The second gap of the optical superlattice cos 2x + 1.5 cos 4x + 1.5 cos 8x

An atom on the infinite line has H = −d²/dx² + V with V = cos 2x + 1.5 cos 4x + 1.5 cos 8x, of period π, in recoil units. Bound the gap between bands 2 and 3.

Bounds are rounded outwards (lower ones down, upper ones up). Percentages, and bounds on the gap for this V, come from the printed numbers.

V is even, so by Floquet theory gap n lies between the levels aₙ and bₙ that grow out of cos nx and sin nx. Here they are a₂ and b₂, of period π. Subdividing the period proves V ≥ v = −2.32, against −4 from the amplitudes alone.

a₂ is the second level among 1, cos 2x, cos 4x, …, where
V × 1 = cos 2x + 1.5 cos 4x + 1.5 cos 8x
V cos 2x = 0.5 + 0.75 cos 2x + 0.5 cos 4x + 1.5 cos 6x + 0.75 cos 10x
V cos 4x = 0.75 + 0.5 cos 2x + 0.75 cos 4x + 0.5 cos 6x + 0.75 cos 8x + 0.75 cos 12x
Twice the mean of f(H − E)g, for f and g up to cos 4x, is the matrix

  [−2E, 1, 1.5]
  [1, 4.75 − E, 0.5]
  [1.5, 0.5, 16.75 − E]

At E = 4.819 its pivots in Gaussian elimination (exact in sign) are −9.64, 0.0348 and −0.203. As two are negative, min–max gives a₂ < 4.819. On the omitted waves H − E ≥ q² + v − E, where q ≥ 6 is the wave number. So the Schur complement is at least the matrix minus Σ uuᵀ/(q² + v − E), with u each wave's column of couplings. For the lower bound take E = 4.738:

omitted | u | denominator
cos 6x | (0, 1.5, 0.5) | 36 − 2.32 − 4.738 = 28.942
cos 8x | (1.5, 0, 0.75) | 64 − 2.32 − 4.738 = 56.942
cos 10x | (0, 0.75, 0) | 100 − 2.32 − 4.738 = 92.942
cos 12x | (0, 0, 0.75) | 144 − 2.32 − 4.738 = 136.942

The entries that change are
(1, 1): −9.476 − 2.25/56.942 ≈ −9.515514
(1, 3): 1.5 − 1.125/56.942 ≈ 1.480243
(2, 2): 0.012 − 2.25/28.942 − 0.5625/92.942 ≈ −0.071794
(2, 3): 0.5 − 0.75/28.942 ≈ 0.474086
(3, 3): 12.012 − 0.25/28.942 − 0.5625/56.942 − 0.5625/136.942 ≈ 11.989376

The pivots become −9.52, 0.0333 and 0.313. As only one is negative, a₂ ≥ 4.738.

b₂ is the lowest level among sin 2x, sin 4x, sin 6x, …, where
V sin 2x = −0.75 sin 2x + 0.5 sin 4x + 0.75 sin 10x
V sin 4x = 0.5 sin 2x − 0.75 sin 4x + 0.5 sin 6x + 0.75 sin 8x + 0.75 sin 12x
V sin 6x = 0.5 sin 4x + 0.5 sin 8x + 0.75 sin 10x + 0.75 sin 14x
Up to sin 6x the matrix is

  [3.25 − E, 0.5, 0]
  [0.5, 15.25 − E, 0.5]
  [0, 0.5, 36 − E]

At E = 3.23 its pivots are 0.0200, −0.480 and 33.3. As one is negative, b₂ < 3.23. For the lower bound take E = 3.223:

omitted | u | denominator
sin 8x | (0, 0.75, 0.5) | 64 − 2.32 − 3.223 = 58.457
sin 10x | (0.75, 0, 0.75) | 100 − 2.32 − 3.223 = 94.457
sin 12x | (0, 0.75, 0) | 144 − 2.32 − 3.223 = 138.457
sin 14x | (0, 0, 0.75) | 196 − 2.32 − 3.223 = 190.457

The entries that change are
(1, 1): 0.027 − 0.5625/94.457 ≈ 0.021045
(1, 3): 0 − 0.5625/94.457 ≈ −0.005955
(2, 2): 12.027 − 0.5625/58.457 − 0.5625/138.457 ≈ 12.013315
(2, 3): 0.5 − 0.375/58.457 ≈ 0.493585
(3, 3): 32.777 − 0.25/58.457 − 0.5625/94.457 − 0.5625/190.457 ≈ 32.763815

The pivots become 0.0210, 0.134 and 29.8. As none is negative, b₂ ≥ 3.223.

So 1.508 ≤ a₂ − b₂ ≤ 1.596. With other numbers of waves in each sector:

waves | b₂ | a₂ | uncertainty/gap | time
2 | [3.2232, 3.2293] | [4.72, 4.86] | 9.6% | 2 ms
3 | [3.2232, 3.2292] | [4.738, 4.819] | 5.7% | 2 ms
4 | [3.2232, 3.2292] | [4.7448, 4.7504] | 0.76% | 2 ms
5 | [3.2233501, 3.2233591] | [4.7449, 4.7503] | 0.36% | 2 ms
6 | [3.22335027, 3.22335053] | [4.745030, 4.745054] | 0.0016% | 2 ms
7 | [3.22335027, 3.22335039] | [4.7450310, 4.7450398] | 0.00059% | 2 ms

The gap therefore lies in [1.52168061, 1.52168953].

Perturbatively, a₂ − b₂ is about twice the amplitude for scattering from wave number −2 to 2. Keeping only forward steps:
−2 → 0 → 2: 0.5×0.5/4 ≈ 0.0625
−2 → 2: 0.75
Twice their sum is about 1.63, which is 1.07 times the true value.

Changing one amplitude:

amplitude of cos 8x | a₂ − b₂
−1.5 | [1.64, 1.65]
0 | [1.58, 1.59]
0.75 | [1.55, 1.56]
1.5 | [1.52, 1.53]
3 | [1.45, 1.46]
4.5 | [1.39, 1.40]